A moment bootstrap for the t–J model on a two-dimensional net with triangles, four-rings and four sites per cell at n = 7/8

Spin-½ electrons move on an infinite two-dimensional lattice with sites A, B, C and D in each cell, and the operators c are projected so that no site is doubly occupied. Each cell's bonds, with the far end's cell offset in brackets, are of five types:
  α: A–B
  β: A–C, A–D, B–C, B–D
  γ: C–D
  δ: A–A(1,0), B–B(1,0)
  ζ: B–A(0,1)
Coordination numbers are 6 for A and B, and 3 for C and D.

  H = Σ_bonds [−t T_ij + J(S_i·S_j − (1/4) n_i n_j)],

with T_ij = Σ_σ (c†_iσ c_jσ + h.c.), n_i = n_i↑ + n_i↓ and S_i the spin at i. Here t = 1 and J = 0.5. There are n = 7/8 electrons per site, or 7/2 per cell, and e is the ground-state energy per site. Which families of operators raise the lower bound on e most?

Bounds on e are rounded outwards (lower ones down, upper ones up). Gaps and percentages come from the rounded bounds.

For any operators O_a, the matrix ⟨O_a† O_b⟩ is positive semidefinite. The expectation values (moments) of a ground state averaged over the symmetries of H obey this. So the least energy of all symmetric moments that do, and that have the given density, is a lower bound, which a sum of squares certifies. Sites are named by position, so B10 is site B of cell (1,0). The equations of motion
  [c↑(A11), H] = −[c↑(A01) + c↑(B10) + c↑(B11) + c↑(C11) + c↑(D11) + c↑(A21)] − 0.125 [n(A01) + n(B10) + n(B11) + n(C11) + n(D11) + n(A21)] c↑(A11) + 0.25([S(A01) + S(B10) + S(B11) + S(C11) + S(D11) + S(A21)]·σ c(A11))↑ + 0.5 n(A11) [c↑(A01) + c↑(B10) + c↑(B11) + c↑(C11) + c↑(D11) + c↑(A21)] − (S(A11)·σ [c(A01) + c(B10) + c(B11) + c(C11) + c(D11) + c(A21)])↑,
  [c↑(C00), H] = −[c↑(A00) + c↑(B00) + c↑(D00)] − 0.125 [n(A00) + n(B00) + n(D00)] c↑(C00) + 0.25([S(A00) + S(B00) + S(D00)]·σ c(C00))↑ + 0.5 n(C00) [c↑(A00) + c↑(B00) + c↑(D00)] − (S(C00)·σ [c(A00) + c(B00) + c(D00)])↑
suggest which O to try, with σ the Pauli matrices.

Positive density matrices on single bonds, kept throughout, give e ≥ −1.4233. At that optimum the amplitudes g = ⟨c†_i↑ c_j↑⟩ around site A have Σg² = 4 × 0.084² + 2 × 0.059² ≈ 0.035, within Pauli's limit ⟨n↑⟩(1 − ⟨n↑⟩) = 0.416 × 0.584 ≈ 0.243. Operators are taken from windows: those of radius 0 to 3, counted in bonds, around the site A00 hold 1, 7, 21 and 43 sites. Taking as O every c_i and c†_i in the largest window gives −1.3465. That optimum has Σg² = 4 × 0.0974² + 2 × 0.0367² ≈ 0.041. The site is empty, spin up or spin down with probabilities 0.195, 0.4025 and 0.4025, and Cauchy–Schwarz limits Σg² to 0.195 × 0.4025 ≈ 0.078.

Upper bounds come from trial states. Uncorrelated sites, filled at random, have energy −441/2048. A Fermi sea with one fixed spin direction on each site in a doubled cell (a net spin of 0.05 per site, densities that differ by up to 0.47 on equivalent sites) gives e ≤ −0.5396. Separate strips holding 17/18 of the bonds, in matrix-product states of bond dimension 120, give e ≤ −0.7360. A gap is the distance from a lower bound to −0.7360, relative to the energy −441/2048 + 0.7360 ≈ 0.5207 gained over the uncorrelated sites.

Each round now tries every remaining family and keeps the best. One-site operators fill the window of radius 2, and the others that of radius 1, which has 9 bonds. Here a pair i, j is a bond; a triple i, j, k is any three connected sites; l is two bonds from i; ñ_i = n_i − 2/3. Adjoints and all spin components are included. The 5-site ρ is the density matrix of the sites A00 B00 C00 D00 A10 and A00 B00 C00 D00 A01. A ground state also has ⟨[H, O]⟩ = 0, which is tried for number-conserving O of low degree whose equation needs no new moments. Trials above a size limit were skipped. Each entry is the rise of the rounded lower bound, in percent of the distance 0.6105 from −1.3465 to the upper bound, and 0 stands for anything under 0.05.
family | new moments at first | round 1 | round 2 | round 3 | round 4 | round 5
{n_i, S_i, c†_i c_j} | 199 | 57.7 | 0.4 | 0.6 | 0 | 0
c_i c_j | 29 | 0 | 0.2 | 0 | 0 | 0
ñ_i c_j | 197 | 1.8 | 0.8 | 1.2 | kept | kept
S_i c_j | 222 | 74.4 | kept | kept | kept | kept
S_i S_j | 28 | 38.6 | 0 | 0.2 | 0.3 | 0
ñ_i ñ_j | 19 | 0 | 0 | 0 | 0 | 0
c†_i c_j c_k | 1415 | 0.6 | not tried | not tried | not tried | not tried
c_i c_j c_k | 333 | 0 | 0.1 | 0.3 | 0.6 | 0
ñ_i c_l | 300 | 0 | 0 | 0.5 | 0.2 | not tried
S_i c_l | 344 | 22.7 | 2.9 | kept | kept | kept
S_i S_l | 41 | 0 | 0 | 0 | 0 | 0
5-site ρ | 574 | 63.7 | 1.6 | 1.0 | 1.0 | kept
⟨[H, O]⟩ = 0 | 0 | no equations | no equations | 0.2 | 0.5 | 0.4
Once S_i c_l is in, the gain from ñ_i c_l grows from 0% to 0.5%. Most of what 5-site ρ offered in round 1 is also supplied by S_i c_j. Most of what {n_i, S_i, c†_i c_j} offered in round 1 is also supplied by S_i c_j.

In the ladder each row adds to those above it. The last columns are some uncertified means at one optimum. Sums and limits use their unrounded values.
added | moments | largest matrix | seconds for this solve alone | lower bound | gap | T_ij on α | S_i·S_j on α | T_ij on β | S_i·S_j on β | S_i·S_j on δ | Σg² | its Cauchy–Schwarz limit
bonds only | 17 | 2 | <0.1 | −1.4233 | 132% | 0.338 | −0.497 | 0.234 | −0.563 | −0.497 | 0.035 | 0.070
c_i | 93 | 43 | <0.1 | −1.3465 | 117% | 0.390 | −0.458 | 0.147 | −0.580 | −0.458 | 0.041 | 0.078
S_i c_j | 315 | 61 | 0.2 | −0.8921 | 30% | 0.196 | −0.181 | 0.153 | −0.097 | −0.227 | 0.024 | 0.071
S_i c_l | 713 | 85 | 0.7 | −0.8745 | 27% | 0.191 | −0.111 | 0.155 | −0.114 | −0.162 | 0.025 | 0.072
ñ_i c_j | 967 | 103 | 1 | −0.8673 | 25% | 0.225 | −0.085 | 0.149 | −0.119 | −0.148 | 0.027 | 0.074
5-site ρ | 1334 | 103 | 3 | −0.8611 | 24% | 0.194 | −0.167 | 0.148 | −0.088 | −0.163 | 0.026 | 0.073
⟨[H, O]⟩ = 0 | 1334 | 103 | 3 | −0.8584 | 24% | 0.181 | −0.162 | 0.140 | −0.082 | −0.162 | 0.027 | 0.077
A spin with six neighbours has Σ_j S_i·S_j ≥ −2. In the row 'c_i', site A holds a spin with probability 0.805, which allows −1.610, yet the sum is −2.992. The later rows respect this to 0.01 at that site.

From the bound −0.8584 after round 5, leaving out S_i c_j costs 0.0925; c_i costs 0.0333; S_i c_l costs 0.0171; ñ_i c_j costs 0.0066; 5-site ρ costs 0.0059; ⟨[H, O]⟩ = 0 costs 0.0027.

The gap 0.1224 of the best bound splits among the terms of H by the difference of their uncertified means:
term | coefficient per site | mean in the bound | in the best trial state | part of the gap
T_ij on α bonds | −0.25 | 0.18145 | 0.15456 | 0.0067
S_i·S_j on α bonds | 0.125 | −0.16239 | −0.25314 | −0.0113
T_ij on β bonds | −1 | 0.13978 | 0.14927 | −0.0095
S_i·S_j on β bonds | 0.5 | −0.08239 | −0.02390 | 0.0292
T_ij on γ bonds | −0.25 | 0.10210 | 0.16742 | −0.0163
S_i·S_j on γ bonds | 0.125 | −0.51335 | −0.61842 | −0.0131
T_ij on δ bonds | −0.5 | 0.35820 | 0.17750 | 0.0904
n_i n_j on δ bonds | −0.0625 | 0.62364 | 0.70419 | −0.0050
T_ij on ζ bonds | −0.25 | 0.33266 | 0.16405 | 0.0422
S_i·S_j on ζ bonds | 0.125 | −0.13508 | −0.05001 | 0.0106
n_i n_j on ζ bonds | −1/32 | 0.62521 | 0.69311 | −0.0021
Four smaller terms, not listed, make up 0.0006.

Result: −0.8584 ≤ e ≤ −0.7360, a gap of 24%. The best mean-field energy found, −0.5396, is too high by 0.1964 to 0.3188.